Quantum Max Cut on a graph with 7 vertices and 12 edges

On 7 qubits, hᵢⱼ = (1 − SWAPᵢⱼ)/2 projects on a singlet. Bound the top eigenvalue λ of Σ hᵢⱼ over the 12 edges 1–2, 1–3, 2–3, 2–5, 3–4, 3–5, 3–6, 4–5, 4–7, 5–6, 5–7, 6–7.

Bounds are rounded outwards (lower ones down, upper ones up). Percentages come from the printed bounds, and the share of λ that the matching achieves is rounded down.

Any state's score bounds λ from below. A maximum cut, {1,3,5,7} | {2,4,6}, misses 1–3, 3–5, 5–7, and scores 9/2 as a product state. Singlets on the matching 2–5, 3–6, 4–7 leave 1/4 on the other edges, and score 3 + 9/4 = 5.25.

From above, a star of d edges has Σh ≤ (d+1)/2, so the positive parts of 2⟨h⟩ − 1 form a fractional matching. Its dual, yᵢ + yⱼ ≥ 1 with y = 1/2 on every vertex, gives λ ≤ (12 + 3.5)/2 = 7.75.

Squares of Hermitian operators are nonnegative, and expand by h² = h and {hᵢⱼ, hᵢₖ} = (hᵢⱼ + hᵢₖ − hⱼₖ)/2. Images are under (4 6).
  (4 − 2h₁₂ − h₂₃ − 3h₂₅)² = 16 − 8h₁₂ − 4.5h₂₃ − 10.5h₂₅ − h₁₃ − 3h₁₅ − 1.5h₃₅, weight 14
  (8 − 3h₁₃ − 4(h₃₄ + h₃₆) − 2h₃₅)² = 64 − 24h₁₃ − 30(h₃₄ + h₃₆) − 17h₃₅ − 6(h₁₄ + h₁₆) − 3h₁₅ − 4(h₄₅ + h₅₆) − 8h₄₆, weight 4
  (5 − 3(h₃₄ + h₄₇) − 2h₄₅)² = 25 − 13.5(h₃₄ + h₄₇) − 10h₄₅ − 3(h₃₅ + h₅₇) − 4.5h₃₇, weight 11, 2 images
  (7 − 3(h₂₅ + h₃₅ + h₄₅ + h₅₆ + h₅₇))² = 49 − 15(h₂₅ + h₃₅ + h₄₅ + h₅₆ + h₅₇) − 4.5(h₂₃ + h₂₄ + h₂₆ + h₂₇ + h₃₄ + h₃₆ + h₃₇ + h₄₆ + h₄₇ + h₆₇), weight 11
  (5 − 3(h₄₇ + h₆₇) − 2h₅₇)² = 25 − 13.5(h₄₇ + h₆₇) − 10h₅₇ − 3(h₄₅ + h₅₆) − 4.5h₄₆, weight 9
  (3 − 2(h₁₂ + h₁₃ + h₂₃))² = 9 − 6(h₁₂ + h₁₃ + h₂₃), weight 35
The weighted sum is ≥ 0, with constant 14×16 + 4×64 + 2×11×25 + 11×49 + 9×25 + 35×9 = 2109. Dropping non-edges, each coefficient of −h should reach 320:
  1–2: 14×8 + 35×6 = 322
  1–3: 14×1 + 4×24 + 35×6 = 320
  2–3: 14×4.5 + 11×4.5 + 35×6 = 322.5
  2–5: 14×10.5 + 11×15 = 312, short by 8
  3–4, 3–6: 4×30 + 11×13.5 + 11×4.5 = 318, short by 2 each
  3–5: 14×1.5 + 4×17 + 2×11×3 + 11×15 = 320
  4–5, 5–6: 4×4 + 11×10 + 11×15 + 9×3 = 318, short by 2 each
  4–7, 6–7: 11×13.5 + 11×4.5 + 9×13.5 = 319.5, short by 0.5 each
  5–7: 2×11×3 + 11×15 + 9×10 = 321
Since h ≤ 1, λ ≤ (2109 + 17)/320 < 6.6438.

Diagonalization certifies 6.16092 ≤ λ ≤ 6.16093. Measured from the lower end, the stars are 26% off and these squares 7.8%. At level k of a hierarchy, a semidefinite program finds the best sum of squares of degree-k polynomials in Paulis or swaps:
  Pauli level 1 (16 moments): λ ≤ 8.1918, 33% off
  swap level 1 (81 moments): λ ≤ 6.2809, 1.9% off
  Pauli level 2 (81 moments): λ ≤ 6.2396, 1.3% off
  swap level 2 (141 moments, 0.5 s): λ ≤ 6.16093, <0.001% off

Uncertified ⟨h⟩ at swap level 1 (in brackets, the top eigenstate), for one edge of each symmetry class: 0.61 (0.48) on 1–2, 0.52 (0.57) on 1–3, 0.31 (0.33) on 2–3, 0.80 (0.86) on 2–5, 0.62 (0.64) on 3–4, 0.27 (0.29) on 3–5, 0.44 (0.31) on 4–5, 0.72 (0.73) on 4–7, 0.22 (0.28) on 5–7. The relaxation puts 7.690 on the 21 pairs within {1…7}, where a total spin ≥ 1/2 allows (7 − 1)(7 + 3)/8 = 7.5. That constraint alone gives 6.2270, closing 45% of the gap. Summed before rounding, the relaxation puts 4.044 on 3–4, 3–5, 3–6, 4–5, 4–7, 5–6, 5–7, 6–7, whose top eigenvalue is ≈ 4.000. That constraint alone gives 6.2758, closing 4% of the gap.

Total spin 7/2 scores 0. For each lower total spin S, the top eigenvalue, and its bound from swap level 1 with ⟨hS²⟩ = S(S+1)⟨h⟩ imposed:
  S = 5/2, irrep [6,1], dimension 7 − 1 = 6: x/2 ≈ 3.162, where x³ − 11x² + 34x − 28 = 0; bound 3.162
  S = 3/2, irrep [5,2], dimension 21 − 7 = 14: 5.199; bound 5.223
  S = 1/2, irrep [4,3], dimension 35 − 21 = 14: 6.161; bound 6.210
Only S = 1/2 has a bound reaching λ.

By the printed squares alone, the matching achieves 5.25/6.6438 ≥ 79.0% of λ.